Extinction rate of a population with infection, one-way infection and drift

Each site of an infinite chain is empty (0) or holds a particle (1). Strings of adjacent sites change as follows:
1 → 0 at rate 1
10 → 11 and 01 → 11 at rate 0.25 each
10 → 11 at rate 0.25
01 → 10 at rate 1
Bound the gap α above the empty state: the supremum of the rates at which the mean particle number decays exponentially from every finite start.

Bounds are rounded outwards (lower ones down, upper ones up). Percentages come from the printed bounds.

Let [w] count the occurrences of a pattern w, with * for any site, and let a prime denote the expected rate of change. Empty sites can be eliminated, as in [10] = [1] − [11]. Then
[1]′ = −0.25[1] − 0.75[11]
[11]′ = 0.75[1] − 3.75[11] + 1.75[1*1] − 0.75[111]
[1*1]′ = 1.75[11] − 4[1*1] − 0.75[111] + 1.75[1**1] − 1.25[1*11] + 0.5[11*1]
[111]′ = 0.75[11] + 0.75[1*1] − 5.5[111] + 0.5[1*11] + 1.25[11*1] − 0.75[1111]

Lower bounds. These equations need not close. It is enough to find a combination F, at least a multiple of the particle number, with F′ ≤ −γF in every finite configuration; then α ≥ γ.
- F = [1] has F′ = −0.25[1] − 0.75[11]. On the configurations 1, 11, 101, 111, 1001, 1011, 1101, 1111, −F′/F is 0.25, 0.63, 0.25, 0.75, 0.25, 0.50, 0.50, 0.81. In general −F′ − 0.25F = 0.75[11] ≥ 0, so α ≥ 0.25.
- F = 30[1] − 7[11] = 23[1] + 7[01] has F′ = −12.75[1] + 3.75[11] − 12.25[1*1] + 5.25[111]. On the configurations 1, 11, 101, 111, 1001, 1011, 1101, 1111, −F′/F is 0.43, 0.41, 0.63, 0.50, 0.43, 0.56, 0.56, 0.54. In general −F′ − 0.41F = 0.01[1] + 0.44[010] + 12.25[101] + 6.56[111] ≥ 0, so α ≥ 0.41.
- F = 50[1] − 14[11] − 6[1*1] + 3[111] = 33[1] + 11[01] + 6[001] + 3[011] has F′ = −23[1] + 6.75[11] + 1.75[1*1] − 1.5[111] − 10.5[1**1] + 9[1*11] + 0.75[11*1] − 2.25[1111]. On the configurations 1, 11, 101, 111, 1001, 1011, 1101, 1111, −F′/F is 0.46, 0.46, 0.47, 0.46, 0.57, 0.48, 0.54, 0.49. In general −F′ − 0.45F = 0.275[1] + 1.175[101] + 0.875[111] + 0.225[0010] + 10.5[1001] + 1.275[1011] + 9.75[1101] + 3[1111] ≥ 0, so α ≥ 0.45.

Upper bounds. Ending the process once its particles span more than 3 sites only speeds the decay. The shapes 1, 11, 101, 111 then have the generator G = [[−1.75,0.75,0,0], [2,−3.75,1,0.75], [2,1,−5.5,0.75], [0,2,1,−4.75]]. The vector f = (22, 26, 18, 18) has −Gf = (19, 22, 15.5, 15.5) ≤ 0.864f, so α ≤ 0.864. Widths 2, 4, 6, 9, 12 with f optimized give 1.17, 0.700, 0.560, 0.497, 0.4816 (the last in 4 s).

An F with F′ ≥ −γF likewise gives α ≤ γ. Linear programs over the patterns up to each length, verified in integers, give:
length | α ≥ | α ≤ | seconds
1 | 0.250 | 1.00 | 0.2
2 | 0.418 | 0.750 | 0.2
3 | 0.461 | 0.610 | 0.2
4 | 0.4717 | 0.549 | 0.2
5 | 0.4749 | 0.518 | 0.3
6 | 0.4760 | 0.502 | 0.4
8 | 0.4765 | 0.4856 | 5

So 0.4765 ≤ α ≤ 0.4816, a width of 1.1% of the upper bound. Counts of single sites reach 52% of the upper bound.